Delsarte–Yudin and Cohn–Woo three-point bounds for 41 particles on the sphere S³ with the Riesz repulsion 1/r²

N = 41 classical particles lie on the unit sphere in ℝ⁴, and r is the chord between two. The energy E sums 1/r² over all 820 pairs, and E₀ is its minimum.

Bounds are rounded outwards (lower ones down, upper ones up) after allowing for numerical error, which can move even a round value. The percentages that pairs and triples leave or close come from the printed bounds.

With t = x·y = 1 − r²/2, a pair has f(t) = 1/(2 − 2t). The zonal polynomials of S³ are P₁ = t, P₂ = (4t² − 1)/3, P₃ = 2t³ − t, P₄ = (16t⁴ − 12t² + 1)/5, P₅ = (16t⁵ − 16t³ + 3t)/3, P₆ = (64t⁶ − 80t⁴ + 24t² − 1)/7, … By the addition theorem, each structure factor S_k = 1 + (2/41) Σ_pairs P_k(t) is a sum of squares. For h = Σ c_k P_k,
E = 840.5 c₀ − 20.5 h(1) + Σ_pairs (f − h) + 20.5 Σ_(k≥1) c_k S_k,
so E₀ ≥ 840.5 c₀ − 20.5 h(1) if h ≤ f and c₁, c₂, … ≥ 0.

Where should h touch f? The uniform moments are ⟨t^j⟩ = 0, 1/4, 0, 1/8, 0, 5/64, 0, 7/128, … If S₁ to S_m vanished, a particle's 40 partners would have Σ t^j = 41⟨t^j⟩ − 1 = −1, 37/4, −1, 33/8, −1, 141/64, −1, 159/128, … up to j = m. Rule m, the Gauss or Radau quadrature for these sums, puts w partners at each root t of a polynomial. As f's derivatives are nonnegative, its Hermite interpolant there is an h ≤ f. Each has c_k ≥ 0, and proves E₀ ≥ 20.5 Σ w f. The last column is the rule's own 1 + Σ w P_(m+1)(t), which no real configuration can make negative. All entries are calculated from the unrounded t and w.
m | polynomial | t (w) | f(t) | lower bound | S_(m+1)
1 | 40t + 1 | −1/40 (40) | 0.4878 | 399 | −12
2 | (t + 1)(52t − 11) | −1 (7.81), 0.212 (32.19) | 0.2500, 0.6341 | 458.4 | −13
3 | 48t² + 4t − 11 | −0.522 (19.31), 0.439 (20.69) | 0.3285, 0.8910 | 507.9 | −6.2
4 | (t + 1)(66t² − 14t − 11) | −1 (2.67), −0.316 (21.37), 0.528 (15.95) | 0.2500, 0.3800, 1.059 | 526.5 | −5.8
5 | 54t³ + 12t² − 23t − 2 | −0.734 (8.97), −0.085 (18.98), 0.596 (12.05) | 0.2884, 0.4610, 1.238 | 538.37 | −2.4
6 | (t + 1)(336t³ − 6t² − 126t + 1) | −1 (1.05), −0.607 (11.09), 0.008 (17.09), 0.617 (10.77) | 0.2500, 0.3110, 0.5040, 1.307 | 541.26 | −0.31
7 | 176t⁴ + 160t³ − 72t² − 60t + 1 | −0.958 (1.5), −0.586 (11.02), 0.016 (16.8), 0.619 (10.69) | 0.2553, 0.3153, 0.5083, 1.311 | 541.39 | 5.8
At m = 8, the rule has a root outside (−1, 1). Rule 7 has S₉ = 1.7, S₁₀ = −2.2, S₁₁ = 0.82, S₁₂ = 0.97, S₁₃ = 1.1. Imposing S_k ≥ 0 up to k = 24 gives 541.55.

For an explicit h of degree 5, round the nodes to −0.7, −0.7, −0.1, −0.1, 0.6, 0.6 (doubled where h is tangent). Calculated unrounded and shown to 5 decimals, f's divided differences are
order 0: 0.29412, 0.29412, 0.45455, 0.45455, 1.25, 1.25
order 1: 0.17301, 0.26738, 0.41322, 1.13636, 3.125
order 2: 0.15728, 0.24307, 1.03306, 2.84091
order 3: 0.14298, 0.60768, 2.58264
order 4: 0.35746, 1.5192
order 5: 0.89365
h = 0.29412 + 0.17301(t + 0.7) + 0.15728(t + 0.7)² + 0.14298(t + 0.7)²(t + 0.1) + 0.35746(t + 0.7)²(t + 0.1)² + 0.89365(t + 0.7)²(t + 0.1)²(t − 0.6)
= 0.49842 + 0.46765t + 0.33244t² + 0.55406t³ + 1.25111t⁴ + 0.89365t⁵
= 0.73792 + 1.02394 P₁ + 0.95308 P₂ + 0.72386 P₃ + 0.39097 P₄ + 0.16756 P₅.
Here f − h = (t + 0.7)²(t + 0.1)²(t − 0.6)² f⁽⁶⁾(ξ)/720 ≥ 0, h(1) = 3.99733 and E₀ ≥ 538.2.

Could real particles follow rule 7? Call its shells A, B, C, D. The polynomials ℓ_a = Σ ℓ_ak P_k that are 1 on shell a and 0 on the others are 0.0111 − 0.2412 P₁ + 0.0645 P₂ − 0.8734 P₃, 0.335 − 0.3644 P₁ + 0.8973 P₂ + 1.8506 P₃, 0.3281 − 0.3 P₁ − 1.9632 P₂ − 1.4142 P₃, 0.3258 + 0.9056 P₁ + 1.0014 P₂ + 0.437 P₃. Sums of their products would be uniform averages, so a pair in shell c, at t, would carry 41 Σ ℓ_ak ℓ_bk P_k(t)/n_k − ℓ_a(1)δ_bc − ℓ_b(1)δ_ac triangles with the other sides a and b, where n_k = 1, 4, 9, 16 counts harmonics. The table uses the unrounded t and ℓ, and takes each triangle on one of its sides.
ab on c | Gram determinant | count
AA on A | −3.515 | −0.039
AB on A | −2.256 | 0.127
AC on A | −0.807 | −0.263
AD on A | −0.083 | 0.671
BB on A | −1.263 | −0.472
BC on A | −0.243 | 1.659
BD on A | 0.05 | 9.703
CC on A | 0.081 | 15.066
CD on A | −0.321 | 0.339
DD on A | −1.418 | −0.025
BB on B | −0.432 | 0.435
BC on B | 0.325 | 4.97
BD on B | 0.355 | 4.676
CC on B | 0.656 | 6.997
CD on B | 0.262 | 4.609
DD on B | −0.557 | 0.085
CC on C | 0.999 | 5.197
CD on C | 0.617 | 4.675
DD on C | 0.247 | 2.96
DD on D | 0.325 | 4.951
The count is negative for AA on A, AC on A, BB on A and DD on A. The count is positive, although a negative determinant forbids the triangle, for AB on A, AD on A, BC on A, CD on A, BB on B and DD on B.

For three distinct particles x, y, z let u = x·y, v = x·z, p = y·z − uv and q = (1 − u²)(1 − v²). The zonal polynomials of the azimuths about x become Q₀ = 1, Q₁ = p, Q₂ = (3p² − q)/2, Q₃ = (5p³ − 3pq)/2, Q₄ = (35p⁴ − 30p²q + 3q²)/8, Q₅ = (63p⁵ − 70p³q + 15pq²)/8, … Averaged over triples, M_k[i, j] = 39⟨u^i v^j Q_k⟩ + ⟨u^(i+j) (1 − u²)^k⟩ is positive semidefinite, by the same addition theorem, and the Gram determinant requires q ≥ p². A semidefinite program adds this up to total degree D, and interval arithmetic verifies its bound.
D | moments | nearest shells t (w) with w > 0.06, uncertified | lower bound | seconds
14 | 146 | …, −0.3 (1.2), −0.07 (9.1), 0.1 (8.2), 0.57 (0.3), 0.62 (10.1) | 541.64 | 1.9
16 | 203 | …, −0.14 (7.2), 0.05 (7.1), 0.16 (4.1), 0.62 (10.2), 0.67 (0.1) | 541.90 | 8.8

The best of 1000 numerical descents has, numerically, 9 kinds of site, with t from −1 to 0.681. Its verified energy gives 541.90 ≤ E₀ ≤ 543.17. Random positions average 820.0, so the correlation energy (the amount that the upper bound saves) is 276.8. Pairs alone leave 0.59% of the correlation energy. Triples close 5.6% of that at D = 14 and 21.6% at D = 16, leaving 0.46%.

At D = 16 the gain over pairs (uncertified) falls to 69% without M₁, 88% without M₂, 74% without M₃ and 86% without M₄. It stays above 95% without any one of q ≥ p², M₀ and M₅. These tests don't cover the other constraints. S₁ to S₁₀ are 0, 0, 0, 0, 0, 0.037, 0.36, 5.3, 0.51, 0.26 in the relaxed optimum (where 0 means under 10⁻⁴) and 1.1×10⁻⁶, 0.00046, 0.0032, 0.0072, 0.026, 0.12, 0.75, 4.4, 0.57, 0.60 in the trial. On the trial, the certificate's slack comes from penalized triangles (56%), M₂ (12%), M₅ (7%), M₄ (7%), M₁ (6%) and smaller terms (12%). No pair's slack can exceed the gap, so interval bounds on it show that a ground state has every r ≥ 0.37.